5 bosons with Coulomb and harmonic forces in 2D

In the 2D continuum (ħ = 1), 5 bosons have H = Σ pᵢ²/2 + Σ (−1/rᵢⱼ + rᵢⱼ²/10), with 10 pairs. Bound the lowest energy E at zero total momentum.

Final and intermediate bounds are rounded outwards (lower ones down, upper ones up), with their coefficients rounded in the safe direction. Gaps come from the printed numbers.

1. Hall and Post's identity. At zero total momentum Σ pᵢ² = Σ (pᵢ − pⱼ)²/5, so H is 2/5 of a sum over pairs of h = −∇² − 5/(2r) + r²/4.

2. A Coulomb envelope. Positive powers of r are convex in 1/r, so they lie above their tangents, and −∇² − g/r ≥ −g²/(2ℓ + 1)² at angular momentum ℓ.
Touching at r = 0.2, h ≥ −∇² + 0.03 − 2.504/r ≥ 0.03 − 2.504²/1 ≥ −6.241.
So E ≥ 4(−6.241) ≥ −24.97.

3. Local energies. If φu > 0 and Q = r(h − ε)(φu)/φ ≥ 0, then h ≥ ε at that angular momentum, by Barta's inequality. The polynomial u is the series solution of Q = 0, cut off and rounded down.
ε = −8.5, φ = exp(−2.7r − 0.12r²): Q = −ru″ − (1 − 5.4r − 0.48r²)u′ + (0.2 + 1.69r − 1.296r² + 0.1924r³)u.
Then u = 1 + 0.2r gives Q ≥ 2.81r − 0.862r² − 0.0668r³ + 0.0384r⁴ ≥ r(r − 3.4)²(0.194 + 0.0384r), term by term.
ε = −6.5, φ = exp(−2.7r − 0.12r²): Q = −ru″ − (1 − 5.4r − 0.48r²)u′ + (0.2 − 0.31r − 1.296r² + 0.1924r³)u.
Then u = 1 + 0.2r + 0.20r² gives Q ≥ 0.01r + 0.938r² + 0.0632r³ − 0.221r⁴ + 0.0384r⁵ ≥ r²(r − 3.7)²(0.0631 + 0.0384r), term by term.
ε = −6.23, φ = exp(−2.7r − 0.12r²): Q = −ru″ − (1 − 5.4r − 0.48r²)u′ + (0.2 − 0.58r − 1.296r² + 0.1924r³)u.
Then u = 1 + 0.2r + 0.135r² + 0.0187r³ gives Q ≥ 0.0007r² + 0.2911r³ − 0.1204r⁴ + 0.001738r⁵ + 0.003597r⁶ ≥ r³(r − 3.2)²(0.0247 + 0.003597r), term by term.
The first polynomial gives E ≥ 4(−8.5) = −34, and the last E ≥ 4(−6.23) = −24.92.

4. A trial state. With all 5 in exp(−r²/2), the relative motion has the oscillator energy 4, half of it kinetic, and Σ⟨1/rᵢⱼ⟩ = 10·√(π/2) ≥ 12.533 and Σ⟨rᵢⱼ²⟩ = 10·2 = 20.

5. The upper bound. Stretching that state by t gives ⟨H⟩ ≤ 2/t² − 12.533/t + 2t². At t = 0.32, E ≤ −19.42.

Result: −24.92 ≤ E ≤ −19.42. Relative to the trial state's kinetic energy, 2/0.32² ≈ 19.5, the gaps are 28.5% (Coulomb envelope), 74.8% (first polynomial) and 28.2% (last polynomial). The pair's numerical solution, which guided each ε, would give −24.76 (uncertified).

Second case. 5 bosons have H = Σ pᵢ²/2 + Σ (−1/rᵢⱼ + rᵢⱼ²/2), with 10 pairs.

1. Hall and Post's identity. At zero total momentum Σ pᵢ² = Σ (pᵢ − pⱼ)²/5, so H is 2/5 of a sum over pairs of h = −∇² − 5/(2r) + 5r²/4.

2. A Coulomb envelope.
Touching at r = 0.2, h ≥ −∇² + 0.15 − 2.52/r ≥ 0.15 − 2.52²/1 ≥ −6.201.
So E ≥ 4(−6.201) ≥ −24.81.

3. Local energies.
ε = −7.6, φ = exp(−2.7r − 0.27r²): Q = −ru″ − (1 − 5.4r − 1.08r²)u′ + (0.2 + 1.39r − 2.916r² + 0.9584r³)u.
Then u = 1 + 0.2r gives Q ≥ 2.51r − 2.43r² + 0.375r³ + 0.191r⁴ ≥ r(r − 1.51)²(0.9518 + 0.191r), term by term.
ε = −6.02, φ = exp(−2.8r − 0.27r²): Q = −ru″ − (1 − 5.6r − 1.08r²)u′ + (0.3 − 0.74r − 3.024r² + 0.9584r³)u.
Then u = 1 + 0.3r + 0.257r² gives Q ≥ 0.002r + 0.0335r² + 0.4161r³ − 0.4897r⁴ + 0.2463r⁵ ≥ 0, as 0.4897² ≤ 4·0.4161·0.2463.
The first polynomial gives E ≥ 4(−7.6) = −30.4, and the last E ≥ 4(−6.02) = −24.08.

4. A trial state. As in the last case.

5. The upper bound. Stretching that state by t gives ⟨H⟩ ≤ 2/t² − 12.533/t + 10t². At t = 0.3, E ≤ −18.65.

Result: −24.08 ≤ E ≤ −18.65. Relative to the trial state's kinetic energy, 2/0.3² ≈ 22.2, the gaps are 27.7% (Coulomb envelope), 52.9% (first polynomial) and 24.5% (last polynomial). The pair's numerical solution would give −23.89 (uncertified).

Third case. 5 bosons have H = Σ pᵢ²/2 + Σ (−1/rᵢⱼ + 2rᵢⱼ²), with 10 pairs.

1. Hall and Post's identity. At zero total momentum Σ pᵢ² = Σ (pᵢ − pⱼ)²/5, so H is 2/5 of a sum over pairs of h = −∇² − 5/(2r) + 5r².

2. A Coulomb envelope.
Touching at r = 0.2, h ≥ −∇² + 0.6 − 2.58/r ≥ 0.6 − 2.58²/1 ≥ −6.057.
So E ≥ 4(−6.057) ≥ −24.23.

3. Local energies.
ε = −6.2, φ = exp(−2.7r − 0.55r²): Q = −ru″ − (1 − 5.4r − 2.2r²)u′ + (0.2 + 1.11r − 5.94r² + 3.79r³)u.
Then u = 1 + 0.2r gives Q ≥ 2.23r − 5.28r² + 2.60r³ + 0.758r⁴ ≥ r(r − 0.77)²(3.76 + 0.758r), term by term.
ε = −5.316, φ = exp(−3.2r − 0.55r²): Q = −ru″ − (1 − 6.4r − 2.2r²)u′ + (0.7 − 2.724r − 7.04r² + 3.79r³)u.
Then u = 1 + 0.7r + 0.561r² gives Q ≥ 0.002r + 0.1667r² − 0.1978r³ − 1.297r⁴ + 2.126r⁵ ≥ r²(r − 0.473)²(0.7141 + 2.126r), term by term.
The first polynomial gives E ≥ 4(−6.2) = −24.8, and the last E ≥ 4(−5.316) ≥ −21.27.

4. A trial state. As in the last case.

5. The upper bound. Stretching that state by t gives ⟨H⟩ ≤ 2/t² − 12.533/t + 40t². At t = 0.28, E ≤ −16.11.

Result: −21.27 ≤ E ≤ −16.11. Relative to the trial state's kinetic energy, 2/0.28² ≈ 25.5, the gaps are 31.8% (Coulomb envelope), 34.1% (first polynomial) and 20.2% (last polynomial). The pair's numerical solution would give −21.15 (uncertified).

Fourth case. 5 bosons have H = Σ pᵢ²/2 + Σ (−1/rᵢⱼ + 8rᵢⱼ²), with 10 pairs.

1. Hall and Post's identity. At zero total momentum Σ pᵢ² = Σ (pᵢ − pⱼ)²/5, so H is 2/5 of a sum over pairs of h = −∇² − 5/(2r) + 20r².

2. A Coulomb envelope.
Touching at r = 0.2, h ≥ −∇² + 2.4 − 2.82/r ≥ 2.4 − 2.82²/1 ≥ −5.553.
So E ≥ 4(−5.553) ≥ −22.22.

3. Local energies.
ε = −3.9, φ = exp(−2.7r − 1.1r²): Q = −ru″ − (1 − 5.4r − 4.4r²)u′ + (0.2 + 1.01r − 11.88r² + 15.16r³)u.
Then u = 1 + 0.2r gives Q ≥ 2.13r − 10.8r² + 12.7r³ + 3.03r⁴ ≥ r(r − 0.375)²(14.97 + 3.03r), term by term.
ε = −3.41, φ = exp(−3.8r − 1.1r²): Q = −ru″ − (1 − 7.6r − 4.4r²)u′ + (1.3 − 6.63r − 16.72r² + 15.16r³)u.
Then u = 1 + 1.3r + 1.235r² gives Q ≥ 0.7585r² − 3.8961r³ − 0.9412r⁴ + 18.722r⁵ ≥ r²(r − 0.281)²(9.580 + 18.722r), term by term.
ε = −3.33, φ = exp(−4.6r − 1.1r²): Q = −ru″ − (1 − 9.2r − 4.4r²)u′ + (2.1 − 13.43r − 20.24r² + 15.16r³)u.
Then u = 1 + 2.1r + 2.575r² + 1.509r³ gives Q ≥ 0.0035r² + 5.5510r³ − 20.630r⁴ + 8.4948r⁵ + 22.876r⁶ ≥ r³(r − 0.44)²(28.6 + 22.876r), term by term.
The first polynomial gives E ≥ 4(−3.9) = −15.6, and the last E ≥ 4(−3.33) = −13.32.

4. A trial state. As in the last case.

5. The upper bound. Stretching that state by t gives ⟨H⟩ ≤ 2/t² − 12.533/t + 160t². At t = 0.24, E ≤ −8.28.

Result: −13.32 ≤ E ≤ −8.28. Relative to the trial state's kinetic energy, 2/0.24² ≈ 34.7, the gaps are 40.2% (Coulomb envelope), 21.1% (first polynomial) and 14.5% (last polynomial). The pair's numerical solution would give −13.05 (uncertified).